Zero-point energy of ¹⁹F₂ from local energies

The ¹Σ⁺ state of ¹⁹F₂, not rotating, is modelled in cm⁻¹ on the whole line by

H = −20.51 d²/dx² + V, V = 10270y² + 2800y³ + 700y⁴, y = 1 − e⁻ˣ < 1.

Here x = 3.4(r − 1.417) for a bond length r in Å, and the reduced mass 9.4992 u gives the kinetic coefficient K = 20.51. V was fitted to CCSD(T)/def2-TZVPP energies from 1.20 to 1.74 Å (rms error 8 cm⁻¹ about its unrounded minimum) and made to keep a single well outside that range; the rounded numbers define H.

Enclose the lowest eigenvalue E₀, and test the spectroscopic formulas for ¹⁹F₂ against it. All claims are about this model, not about experiment.

Bounds, including any figure marked "at least", are rounded outwards (lower ones down, upper ones up). Slacks and percentages come from the printed numbers.

Expanding, V = 10270(x² − 0.7274x³ + 0.2425x⁴ + …). Perturbation theory then gives levels Y₀₀ + ωₑ(v + ½) − ωₑxₑ(v + ½)², with ωₑ = 2√(20.51·10270) = 917.9057, ωₑxₑ = 12.8839 and Dunham's constant Y₀₀ = −0.5082.

A Morse curve D(y − η)² has levels (2v + 1)√(KD)(1 − η) − K(v + ½)². With D = 7549 and η = −0.0105, V minus that curve is about −0.8323 − 158.5y + 2721y² + 2800y³ + 700y⁴, which is at least −3.08 (lowest at y = 0.028). So

E₀ ≥ √(20.51·7549)·1.0105 − 20.51/4 − 3.08 ≥ 389.4.

For A = d/dx + W(y), H = K A†A + U with U = V − KW² + K(1 − y)dW/dy, so E₀ ≥ min U. A linear W repeats the Morse comparison. A term wy² in W would cancel the 2800y³ at w ≈ 3.06, and keeps U bounded below for |w| < √(700/20.51) = 5.84. Take

W = −0.3634 + 22.314y + 3.038y²,
U ≈ 454.952 − 0.414y − 21.56y² + 19.26y³ + 510.7y⁴.

U has minima 454.721 at y = −0.156 and 454.720 at y = 0.137, so E₀ ≥ 454.71. That removes 99% of the Morse bound's slack. It is still 0.53 under the best upper bound below, 455.242486. In an uncertified grid solution the discarded K⟨A†A⟩ accounts for 0.0021 cm⁻¹, and the rest is the mean of U above the bound.

From above, take φ = exp(−22x − 22.3e⁻ˣ). Integrating by parts, 44.6⟨yⁿ⁺¹⟩ = (0.6 − n)⟨yⁿ⟩ + n⟨yⁿ⁻¹⟩, so ⟨y⟩ = 0.01345, ⟨y²⟩ = 0.0223009, ⟨y³⟩ = −9.68×10⁻⁵ and ⟨y⁴⟩ = 0.001505. The kinetic energy is 20.51·22/2, and

E₀ ≤ ⟨H⟩ ≈ 225.610 + 229.030 − 0.271 + 1.054, at most 455.43.

The local energy Hφ/φ ≈ 455.53 − 182.9y + 70.58y² + 2800y³ + 700y⁴ has variance σ² = 499.08. Also V ≥ 7700(y + 0.03)² − 26, which puts E₁ above 1155. Temple's inequality, E₀ ≥ ⟨H⟩ − σ²/(E₁ − ⟨H⟩), then lowers ⟨H⟩ by 499.08/(1155 − 455.43) ≈ 0.713, to E₀ ≥ 454.70.

Now multiply φ by a polynomial F(y). Any positive ψ gives Barta's bound E₀ ≥ min Hψ/ψ, which is the factorization with W = −ψ′/ψ; a linear program chooses F for it. Temple's bound uses the F of lowest energy (Ritz's). Each slack is the distance below 455.242486, relative to the anharmonic shift |E₀ − ωₑ/2| = 3.71.

degree ≤ | Barta | slack | Temple | slack | Ritz (upper) | time
0 | −17267.8 | 478000% | 454.70 | 15% | 455.43 | 300 ms
2 | −5618.7 | 164000% | 454.75 | 13% | 455.42 | 400 ms
4 | −21.9 | 12900% | 455.2348 | 0.21% | 455.2438 | 500 ms
6 | 454.70 | 15% | 455.242442 | 0.0012% | 455.242492 | 600 ms
8 | 455.207 | 0.96% | 455.242477 | 0.00024% | 455.242486 | 1.8 s

Barta's certificate for degree ≤ 6 is F = 1 + 0.0651y + 0.03y² − 1.008y³ − 0.906y⁴ − 0.23y⁵ + 1.05y⁶. Its local energy dips to 2613 at y = −2.679, 454.721 at y = −0.360, 454.703 at y = −0.065 and 454.703 at y = 0.182, while φ has an rms width of 0.15 in y. Sturm's theorem shows that neither F nor (H − 454.7)(Fφ)/φ has a root with y ≤ 1.

Barta's bound passes Temple's for φ alone at degree 8. For ¹⁹F₂ the best enclosure is 455.242477 ≤ E₀ ≤ 455.242486 cm⁻¹. Hence ωₑ/2 = 458.95 is too high by at least 3.7, ωₑ/2 − ωₑxₑ/4 = 455.732 is too high by at least 0.48 and ωₑ/2 − ωₑxₑ/4 + Y₀₀ = 455.2237 is too low by at least 0.018.

Gaps and ratios use the printed bounds unless stated. Intermediate decimals and uncertified values are each rounded from full precision, but the tested formulas use the printed constants. The final lower bound is the table's at degree 8, and the worked certificates are lower rungs.